A four-state model of the P–O spin correlation in PO, bounded by hand

PO has a bond of 1.48 Å, with z pointing from P to O. Take the Coulomb Hamiltonian Ĥ of 11 electrons (12 more are frozen) in 8 orbitals: 5σ² 6σ² 2π⁴ 7σ² 3π¹ of Hartree–Fock (ROHF) in cc-pVTZ, and the 2 virtual combinations closest to the STO-3G space. A is the P–O spin correlation, the scalar product of the valence spins on the two atoms. Atomic orbitals are the valence STO-3G functions, projected on the active orbitals and Löwdin-orthogonalized.

Keep only the ROHF determinant Φ and the normalized parts 2π² → 3π² of ĤΦ, 2π → 3π of AΦ and 2π 7σ → 3π 8σ of ĤΦ. In that order, rounding defines a finite model. With rows separated by semicolons, the energy above Φ's, in 0.01 Eh, is
H = [0, 15, 0, 16; 15, 95, −16, 17; 0, −16, 35, −8; 16, 17, −8, 125],
and A = −0.6098 + 0.01B, with
B = [0, 23, 28, −1; 23, 4, −29, 1; 28, −29, −4, 8; −1, 1, 8, 15].
Enclose ⟨B⟩ in the lowest eigenvector ψ of H, whose eigenvalue is E₀. Bounds are rounded outwards.

The bounds on s² and 2sΔ, and the second proof's energy U, are rounded up before they are used. Widths and the percentage come from the printed numbers.

Without its first row and column, H has Gershgorin discs that start at 95 − 16 − 17 = 62, 35 − 16 − 8 = 11 and 125 − 17 − 8 = 100. By interlacing, its second eigenvalue is at least β = 11. The discs of B give −69 ≤ B ≤ 61. A trial vector with mean energy U and variance σ² is within an angle of ψ whose sine s obeys s² ≤ σ²/(σ² + (β − U)²). If B has mean b and variance Δ² in it, splitting ψ along and across it gives b − 2sΔ − s²(b + 69) ≤ ⟨B⟩ ≤ b + 2sΔ + s²(61 − b).

Φ itself has U = b = 0, σ² = 15² + 16² = 481 and Δ² = 23² + 28² + 1² = 1314. So s² ≤ 481/(481 + 11²) ≈ 0.800, 2sΔ ≤ 64.9, and ⟨B⟩ lies in [−121, 114].

First-order perturbation theory gives (1, −15/95, 0/35, −16/125), and 20 times that rounds to v = (20, −3, 0, −3). Then v·v = 418, Hv = (−93, −36, 72, −106) and Bv = (−66, 445, 623, −68), so U = −1434/418 ≈ −3.4306, σ² = 26365/418 − U² ≈ 51.305, b = −2451/418 ≈ −5.864 and Δ² = 595134/418 − b² ≈ 1389. So s² ≤ 51.305/(51.305 + 14.431²) ≈ 0.198, 2sΔ ≤ 33.2, and ⟨B⟩ lies in [−52, 41].

Correcting each entry but the first by its residual over H_ii − U gives (20, −3 + 46.3/98.4, −72/38.4, −3 + 116.3/128.4), and 5 times that rounds to v = (100, −13, −9, −10). Then v·v = 10350, Hv = (−355, 239, −27, 201) and Bv = (−541, 2499, 3133, −335), so U = −40374/10350 ≈ −3.90087, σ² = 224276/10350 − U² ≈ 6.4524, b = −111434/10350 ≈ −10.767 and Δ² = 16465596/10350 − b² ≈ 1475. So s² ≤ 6.4524/(6.4524 + 14.901²) ≈ 0.0283, 2sΔ ≤ 13.0, and ⟨B⟩ lies in [−26, 5].

A second proof needs no gap. If H + λB − L is positive, its mean in ψ gives λ⟨B⟩ ≥ L − E₀ ≥ L − U, with U = −3.9 from the last v. Each L is just under the lowest eigenvalue of H + λB, found numerically, at the best of 12 round λ of each sign. For λ = 0.05 and L = −4.591 that matrix is [4.591, 16.15, 1.4, 15.95; 16.15, 99.791, −17.45, 17.05; 1.4, −17.45, 39.391, −7.6; 15.95, 17.05, −7.6, 130.341]. Eliminating from the last row up, exactly but shown rounded, leaves [2.6392, 14.0636, 2.33; 14.0636, 97.5607, −16.4558; 2.33, −16.4558, 38.9479], then [2.4998, 15.048; 15.048, 90.6079], and finally 2.4998 − 15.048²/90.6079 ≈ 0.0006. All pivots are positive, so ⟨B⟩ ≥ (−4.591 + 3.9)/0.05 = −13.82.

For λ = −0.05 and L = −3.494 that matrix is [3.494, 13.85, −1.4, 16.05; 13.85, 98.294, −14.55, 16.95; −1.4, −14.55, 38.694, −8.4; 16.05, 16.95, −8.4, 127.744]. Eliminating from the last row up, exactly but shown rounded, leaves [1.4774, 11.7204, −0.3446; 11.7204, 96.045, −13.4354; −0.3446, −13.4354, 38.1416], then [1.4743, 11.599; 11.599, 91.3123], and finally 1.4743 − 11.599²/91.3123 ≈ 0.001. All pivots are positive, so ⟨B⟩ ≤ (−3.494 + 3.9)/(−0.05) = −8.12.

The second proof's interval is 5.4 times narrower than the first proof's best. Together they put ⟨B⟩ in [−13.82, −8.12], and this model's ⟨A⟩ in [−0.748, −0.691]. Diagonalization (uncertified) gives E₀ = −3.950, a second eigenvalue of 31.3 against β = 11, and ⟨B⟩ = −10.965, of whose size the width is 52%. With all ²B₁ states of these orbitals, ⟨A⟩ would be −0.779; the bounds cover neither the truncation nor the rounding.